A moment hierarchy for spins 1 on a polyhedron of 16 triangles and 2 quadrilaterals

All 12 sites have spin s = 1. H = Σ J Sᵢ·Sⱼ over 28 bonds:
J = 1 on the path 1–2–…–12, 1–4, 1–7, 2–5, 2–6, 2–7, 3–5, 4–7, 4–8, 5–8, 5–11, 6–9, 6–10, 6–11, 7–9, 8–11, 8–12, 9–12
It has 531,441 states and 8 site symmetries. Enclose its ground-state energy E₀.

Bounds are rounded outwards (lower ones down, upper ones up). Gaps and percentages come from the printed bounds.

Luttinger–Tisza. As a matrix, J + diag(μ) ⪰ 0 for μ = 1.85 on {1,3,10,12}, 3.09 on {2,4,9,11} and 2.56 on {5,6,7,8}. Then H + ½Σ μSᵢ² is a sum of squares, and E₀ ≥ −½Σ μ s(s+1) = −½(4×1.85×2 + 4×3.09×2 + 4×2.56×2) ≥ −30.000. With s² instead, unentangled states have ⟨H⟩ ≥ −15.000.

Or split H into solvable pieces and their symmetry images, and add up the minima. S(A) sums the spins on the sites A:
  0.5 S(1,3)·S(2,4) ≥ −0.5×2×(2 + 1) = −3; likewise S(9,11)·S(10,12)
  0.25 S(1,2,7)² ≥ 0 [8 images]
  0.25 S(2,5,6)² ≥ 0 [8 images]
Pairs in several pieces get their full J: 2×0.5 = 1 on 1–2, 1–7, 2–5, 2–6, 5–6 (and pairs equivalent by symmetry). Subtract the squares' s(s+1) terms, 12×2 = 24. So E₀ ≥ −2×3 − 24 = −30. Luttinger–Tisza's optimum would make 0.5 S(1,3)·S(2,4) ≈ −3.47, below its minimum.

From above, couple spins of sizes a and b to c (a ⊗ b → c), step by step. In a coupled state Sᵢ acts as gᵢS(A) (projection theorem), with g = 1 at first. Joining A to B adds the energy K times the product S(A)·S(B), where K = Σ J gᵢgⱼ over the bonds between them:
  Align S(1,3) to 2: g = 1/2.
  Align S(2,4) to 2: g = 1/2.
  Align S(5,7) to 2: g = 1/2.
  Align S(6,8) to 2: g = 1/2.
  Align S(9,11) to 2: g = 1/2.
  Align S(10,12) to 2: g = 1/2.
  S(9,11) with S(10,12), 2 ⊗ 2 → 1: product (2 − 6 − 6)/2 = −5, K = 4×1×(1/2)×(1/2) = 1, energy −5; g scales by 1/2 and 1/2.
  S(5,7) with S(9,10,11,12), 2 ⊗ 1 → 3: product (12 − 6 − 2)/2 = 2, K = 2×1×(1/4)×(1/2) = 0.25, energy 0.5; g scales by (6 + 2)/12 = 2/3 and 1/3.
  S(5,7,9,10,11,12) with S(6,8), 3 ⊗ 2 → 1: product (2 − 12 − 6)/2 = −8, K = 4×1×(1/3)×(1/2) + 6×1×(1/12)×(1/2) = 11/12, energy −22/3; g scales by (12 − 8)/2 = 2 and −1.
  S(2,4) with S(5…12), 2 ⊗ 1 → 2: product (6 − 6 − 2)/2 = −1, K = 4×1×(1/2)×(2/3) + 2×1×(−1/2)×(1/2) = 5/6, energy −5/6; g scales by (6 − 1)/6 = 5/6 and 1/6.
  S(1,3) with S(2,4…12), 2 ⊗ 2 → 0: product (0 − 6 − 6)/2 = −6, K = 4×1×(5/12)×(1/2) + 2×1×(1/9)×(1/2) = 17/18, energy −17/3.
So E₀ ≤ −5 + 0.5 − 22/3 − 5/6 − 17/3 = −55/3, with S = 0.

Matrix-product states of spin 1 keeping 10, 30, 100 and 141 multiplets (3 s) certify E₀ ≤ −19.596, −19.777, −19.786 and −19.786. From below, minimize ⟨H⟩ over moments that obey ⟨O†O⟩ ≥ 0 for O in a growing span of operators, and two commutator conditions that any ground state meets. Quadratics are Sᵢ·Sⱼ, Sᵢ×Sⱼ and the symmetric traceless tensors SᵢᵃSⱼᵇ (also with i = j). Gaps are relative to the best trial energy, −19.786:
  the identity and the 12 spins, which is Luttinger–Tisza with the best μ (15 moments, <0.1 s): E₀ ≥ −29.915, gap 51%
  + quadratics on the 28 bonds (187 moments, 0.2 s): E₀ ≥ −21.107, gap 6.7%
  + quadratics on 58 pairs within distance 2 (355 moments, 0.5 s): E₀ ≥ −20.467, gap 3.4%
  + quadratics on all 66 pairs (360 moments, 0.5 s): E₀ ≥ −20.426, gap 3.2%
  + ⟨[H, Sᵢ·Sⱼ×Sₖ]⟩ = 0 (360 moments, 0.4 s): E₀ ≥ −20.406, gap 3.1%
  + ⟨[O†, [H, O]]⟩ ≥ 0 (360 moments, 2 s): E₀ ≥ −20.310, gap 2.6%
So −1.6925 ≤ E₀/12 ≤ −1.6488. Entanglement gains at least −15 + 19.786 = 4.786, and the enclosure's width, 0.524, is 11% of that.

The quadratics gain 9.489 in reaching −20.426. That bound falls to −21.349 (10% of the gain lost) without Sᵢ·Sⱼ, falls to −25.070 (49% of the gain lost) without Sᵢ×Sⱼ and falls to −20.430 (under 1% of the gain lost) without the tensors.

Uncertified mean ⟨Sᵢ·Sⱼ⟩ in the last relaxation (trial state in brackets), for 38 of the 66 pairs:
  distance 1: −1.180 (−1.205) on 8 pairs like 1–2, −0.452 (−0.268) on 4 pairs like 1–7, −0.388 (−0.398) on 8 pairs like 2–5, −0.573 (−0.567) on 4 pairs like 2–6, −0.916 (−0.906) on 4 pairs like 5–6
  distance 2: 0.923 (0.965) on 2 pairs like 1–3, −0.114 (−0.111) on 4 pairs like 1–5
  distance 3: 0.021 (0.264) on 4 pairs like 1–10
The pieces' gap of 52% arises as the trial state's unrounded correlations give 0.5 S(1,3)·S(2,4) ≈ −2.41 against −3, 0.25 S(1,2,7)² ≈ 0.56 against 0 and 0.25 S(2,5,6)² ≈ 0.56 against 0.

With ⟨H⟩ at most the trial energy, quadratics and commutators certify that in any ground state ⟨Sᵢ·Sⱼ⟩, averaged over the 4 pairs like 1–7, is in [−0.963, 0.259], which leaves its sign open. Likewise S(S+1) ≤ 6.1, so the total spin is at most 2.